Kerr modes with pair hopping on an infinite chain of linked triangles

The a are boson annihilation operators, with no limit on the numbers n = a†a. H is the sum of h over all shifts of the site numbers by multiples of 3. Enclose the ground-state energy per cell, e₀, for
  (a) h = a₂†a₂ + a₃†a₃ + 4a₁†²a₁² + 4a₂†²a₂² + 5a₃†²a₃² − (12a₂² + 3a₃² + a₂†²a₁² + a₃†²a₁² + a₃†²a₂² + a₄†²a₃² + h.c.)
  (b) h = 2a₂†a₂ + 9a₁†²a₁² + 9a₂†²a₂² + 9a₃†²a₃² − (6a₁² + 6a₂² + 4a₃² + 2a₂†²a₁² + a₃†²a₁² + a₃†²a₂² + a₄†²a₃² + h.c.)
  (c) h = −8a₁†a₁ − 8a₂†a₂ − 4a₃†a₃ + 7a₁†²a₁² + 9a₂†²a₂² + 8a₃†²a₃² − (2a₁² + 8a₂² + 2a₃² + a₂†²a₁² + 2a₃†²a₁² + 2a₃†²a₂² + a₄†²a₃² + h.c.)
  (d) h = a₁†a₁ − 2a₂†a₂ + a₃†a₃ + 8a₁†²a₁² + 7a₂†²a₂² + 8a₃†²a₃² − (6a₁² + 2a₂² + 12a₃² + 2a₂†²a₁² + 2a₃†²a₁² + 2a₃†²a₂² + a₄†²a₃² + h.c.)

Bounds are rounded outwards (lower ones down, upper ones up). Percentages come from the rounded numbers as printed.

(a) With |A|² = A†A, put each term that changes the n's into a square:
  (1/2)|2a₁² − a₂²|² = 2a₁†²a₁² + (1/2)a₂†²a₂² − (a₂†²a₁² + h.c.)
  |a₁² − a₃²|² = a₁†²a₁² + a₃†²a₃² − (a₃†²a₁² + h.c.)
  (1/6)|2a₂² − 3a₃²|² = (2/3)a₂†²a₂² + (3/2)a₃†²a₃² − (a₃†²a₂² + h.c.)
  |a₃² − a₄²|² = a₃†²a₃² + a₄†²a₄² − (a₄†²a₃² + h.c.)
  (2/3)|−9 + 2a₂²|² = 54 + (8/3)a₂†²a₂² − (12a₂² + h.c.)
  (3/2)|−2 + a₃²|² = 6 + (3/2)a₃†²a₃² − (3a₃² + h.c.)
Since a†²a² = n(n − 1), what is left, up to shifts, is −60 and a function of each whole number n:
  nothing on site 1
  (1/6)n₂(n₂ − 1) + n₂ ≥ 0, at n₂ = 0
  n₃ ≥ 0, at n₃ = 0
The squares are nonnegative, so adding all this gives e₀ ≥ −60.

For an upper bound, take coherent states with α = (1.5, 2, 1.5) in every cell, which replace each a and a† by its α. Then ⟨h⟩ = 4 + 2.25 + 4·5.0625 + 4·16 + 5·5.0625 − 24·4 − 6·2.25 − 2·9 − 2·5.0625 − 2·9 − 2·5.0625 = −49.9375.

Hence −60 ≤ e₀ ≤ −49.9375, a gap of 20% of the trial energy's depth below the vacuum (at 0).

(b) Take
  2|a₁² − a₂²|² = 2a₁†²a₁² + 2a₂†²a₂² − (2a₂†²a₁² + h.c.)
  |a₁² − a₃²|² = a₁†²a₁² + a₃†²a₃² − (a₃†²a₁² + h.c.)
  |a₂² − a₃²|² = a₂†²a₂² + a₃†²a₃² − (a₃†²a₂² + h.c.)
  |a₃² − a₄²|² = a₃†²a₃² + a₄†²a₄² − (a₄†²a₃² + h.c.)
  (3/10)|−5 + 4a₁²|² = 15/2 + (24/5)a₁†²a₁² − (6a₁² + h.c.)
  6|−1 + a₂²|² = 6 + 6a₂†²a₂² − (6a₂² + h.c.)
  (2/3)|−2 + 3a₃²|² = 8/3 + 6a₃†²a₃² − (4a₃² + h.c.)
What is left, up to shifts, is −97/6 and
  (1/5)n₁(n₁ − 1) ≥ 0, at n₁ = 0
  2n₂ ≥ 0, at n₂ = 0
  nothing on site 3
So e₀ ≥ −97/6 ≥ −16.1667.

For an upper bound, take coherent states with α = (1, 1, 0.8) in every cell. Then ⟨h⟩ = 2 + 9 + 9 + 9·0.4096 − 12 − 12 − 8·0.64 − 4 − 2·0.64 − 2·0.64 − 2·0.64 = −13.2736.

Hence −16.1667 ≤ e₀ ≤ −13.2736, a gap of 22% of the trial energy's depth below the vacuum (at 0).

(c) Take
  |a₁² − a₂²|² = a₁†²a₁² + a₂†²a₂² − (a₂†²a₁² + h.c.)
  2|a₁² − a₃²|² = 2a₁†²a₁² + 2a₃†²a₃² − (2a₃†²a₁² + h.c.)
  2|a₂² − a₃²|² = 2a₂†²a₂² + 2a₃†²a₃² − (2a₃†²a₂² + h.c.)
  (1/20)|5a₃² − 4a₄²|² = (5/4)a₃†²a₃² + (4/5)a₄†²a₄² − (a₄†²a₃² + h.c.)
  (2/15)|−5 + 3a₁²|² = 10/3 + (6/5)a₁†²a₁² − (2a₁² + h.c.)
  4|−2 + a₂²|² = 16 + 4a₂†²a₂² − (8a₂² + h.c.)
  (1/3)|−3 + 2a₃²|² = 3 + (4/3)a₃†²a₃² − (2a₃² + h.c.)
What is left, up to shifts, is −67/3 and
  2n₁(n₁ − 1) − 8n₁ ≥ −12, at n₁ = 2
  2n₂(n₂ − 1) − 8n₂ ≥ −12, at n₂ = 2
  (17/12)n₃(n₃ − 1) − 4n₃ ≥ −31/6, at n₃ = 2
So e₀ ≥ −103/2 = −51.5.

For an upper bound, take coherent states with α = (1.4, 1.4, 1.2) in every cell. Then ⟨h⟩ = −8·1.96 − 8·1.96 − 4·1.44 + 7·3.8416 + 9·3.8416 + 8·2.0736 − 4·1.96 − 16·1.96 − 4·1.44 − 2·3.8416 − 4·2.8224 − 4·2.8224 − 2·2.8224 = −39.9328.

Hence −51.5 ≤ e₀ ≤ −39.9328, a gap of 29% of the trial energy's depth below the vacuum (at 0).

(d) Take
  (1/10)|4a₁² − 5a₂²|² = (8/5)a₁†²a₁² + (5/2)a₂†²a₂² − (2a₂†²a₁² + h.c.)
  (1/6)|4a₁² − 3a₃²|² = (8/3)a₁†²a₁² + (3/2)a₃†²a₃² − (2a₃†²a₁² + h.c.)
  (1/3)|3a₂² − 2a₃²|² = 3a₂†²a₂² + (4/3)a₃†²a₃² − (2a₃†²a₂² + h.c.)
  (1/12)|3a₃² − 4a₄²|² = (3/4)a₃†²a₃² + (4/3)a₄†²a₄² − (a₄†²a₃² + h.c.)
  (3/5)|−5 + 2a₁²|² = 15 + (12/5)a₁†²a₁² − (6a₁² + h.c.)
  |−2 + a₂²|² = 4 + a₂†²a₂² − (2a₂² + h.c.)
  (3/11)|−11 + 4a₃²|² = 33 + (48/11)a₃†²a₃² − (12a₃² + h.c.)
What is left, up to shifts, is −52 and
  n₁ ≥ 0, at n₁ = 0
  (1/2)n₂(n₂ − 1) − 2n₂ ≥ −3, at n₂ = 2
  (7/132)n₃(n₃ − 1) + n₃ ≥ 0, at n₃ = 0
So e₀ ≥ −55.

For an upper bound, take coherent states with α = (1.4, 1.4, 1.6) in every cell. Then ⟨h⟩ = 1.96 − 2·1.96 + 2.56 + 8·3.8416 + 7·3.8416 + 8·6.5536 − 12·1.96 − 4·1.96 − 24·2.56 − 4·3.8416 − 4·5.0176 − 4·5.0176 − 2·5.0176 = −47.6896.

Hence −55 ≤ e₀ ≤ −47.6896, a gap of 15% of the trial energy's depth below the vacuum (at 0).